Delsarte–Yudin bounds for 30 axes on ℝP³ with the frame potential (1 − r²)^(3/2)

N = 30 undirected axes in ℝ⁴ act as classical particles. Two at an angle θ have the distance r = sin θ. (As unit quaternions they are orientations of a rigid body, and θ is half the rotation angle.) The energy E sums (1 − r²)^(3/2) over all 435 pairs, and E₀ is its minimum. Particles may coincide.

Bounds are rounded outwards (lower ones down, upper ones up). Gaps and the slack on the trial come from the printed bounds.

With t = cos²θ, a pair has f(t) = t^(3/2). The zonal polynomials of ℝP³ are P₁ = (4t − 1)/3, P₂ = (16t² − 12t + 1)/5, P₃ = (64t³ − 80t² + 24t − 1)/7, P₄ = (256t⁴ − 448t³ + 240t² − 40t + 1)/9, P₅ = (1024t⁵ − 2304t⁴ + 1792t³ − 560t² + 60t − 1)/11, … By the addition theorem, each structure factor S_k = 1 + (1/15) Σ_pairs P_k(t) is a sum of squares. For h = Σ c_k P_k,
E = 450 c₀ − 15 h(1) + Σ_pairs (f − h) + 15 Σ_(k≥1) c_k S_k,
so E₀ ≥ 450 c₀ − 15 h(1) if h ≤ f and c₁, c₂, … ≥ 0. Numerically f = 0.170 + 0.655 P₁ + 0.202 P₂ − 0.0360 P₃ + 0.0137 P₄ − 0.00684 P₅ + 0.00393 P₆ + … The negative P₃ term rules out h = f.

Linear programs find h, and interval arithmetic proves h ≤ f. The dual optimum (uncertified) gives a particle w partners at each contact point t, and its first negative S_k shows the least degree worth trying next.
degree | t (w) with w ≥ 0.01 | f(t) | lower bound | next S_k ≤ −0.002 (k ≤ 20) | seconds
1 | 0.224 (29) | 0.106 | 46.1 | S₂ = −4.1 | 0.1
2 | 0.167 (27), 1 (2) | 0.068, 1 | 57.556 | – | 0.07

The best of 300 descents puts the particles on 11 sites, to within r = 0.02: 9 sites holding 3, 1 site holding 2 and 1 site holding 1. Between sites t runs from 0.048 to 0.765. Its S_k start 0.0027, 0.12, 6.4, 0.81, 2.9, 3.9. Its verified energy gives 57.556 ≤ E₀ ≤ 58.362. Random positions average 73.85, so the correlation energy (the amount that the upper bound saves) is 15.49. Relative to the correlation energy, the gap is 79% at degree 1 and 5.2% at 2.

A short certificate is exactly
h = 0.16123 + 0.649 P₁ + 0.1897 P₂,
with h ≤ f proved on 12 subintervals. It has h(1) = 0.99993 against f(1) = 1, so E₀ ≥ 57.554. Its slack on the trial is 0.808. From unrounded values, the S_k supply 44.0% of that, including S₁ (3.3%) and S₂ (40.7%). The table shares out the rest, assigning the trial's pairs to the nearest local minimum of f − h.
t | P₁, P₂ | f | h | pairs | share of slack
0.167 | −0.111, −0.112 | 0.06825 | 0.06825 | 405 | 51.5%
1 | 1, 1 | 1.00000 | 0.99993 | 30 | 4.5%

The same h gives E₀ ≥ 0.080615N² − 0.499965N for every N.
N | lower | trial's sites × occupancy | upper
28 | 49.203 | 6×3 + 4×2 + 2×1 | 50.200
29 | 53.298 | 7×3 + 4×2 | 54.250
30 | 57.554 | 9×3 + 1×2 + 1×1 | 58.362
31 | 61.972 | 9×3 + 2×2 | 62.737
32 | 66.550 | 10×3 + 2×1 | 67.473

Must particles come close? If all pairs have r ≥ r₀, h ≤ f is only needed there, and degree 20 gives E ≥ 57.604 for r₀ = 0.1, E ≥ 58.035 for r₀ = 0.2 and E ≥ 58.759 for r₀ = 0.3. The last exceeds the upper bound, so every ground state has a pair with r < 0.3.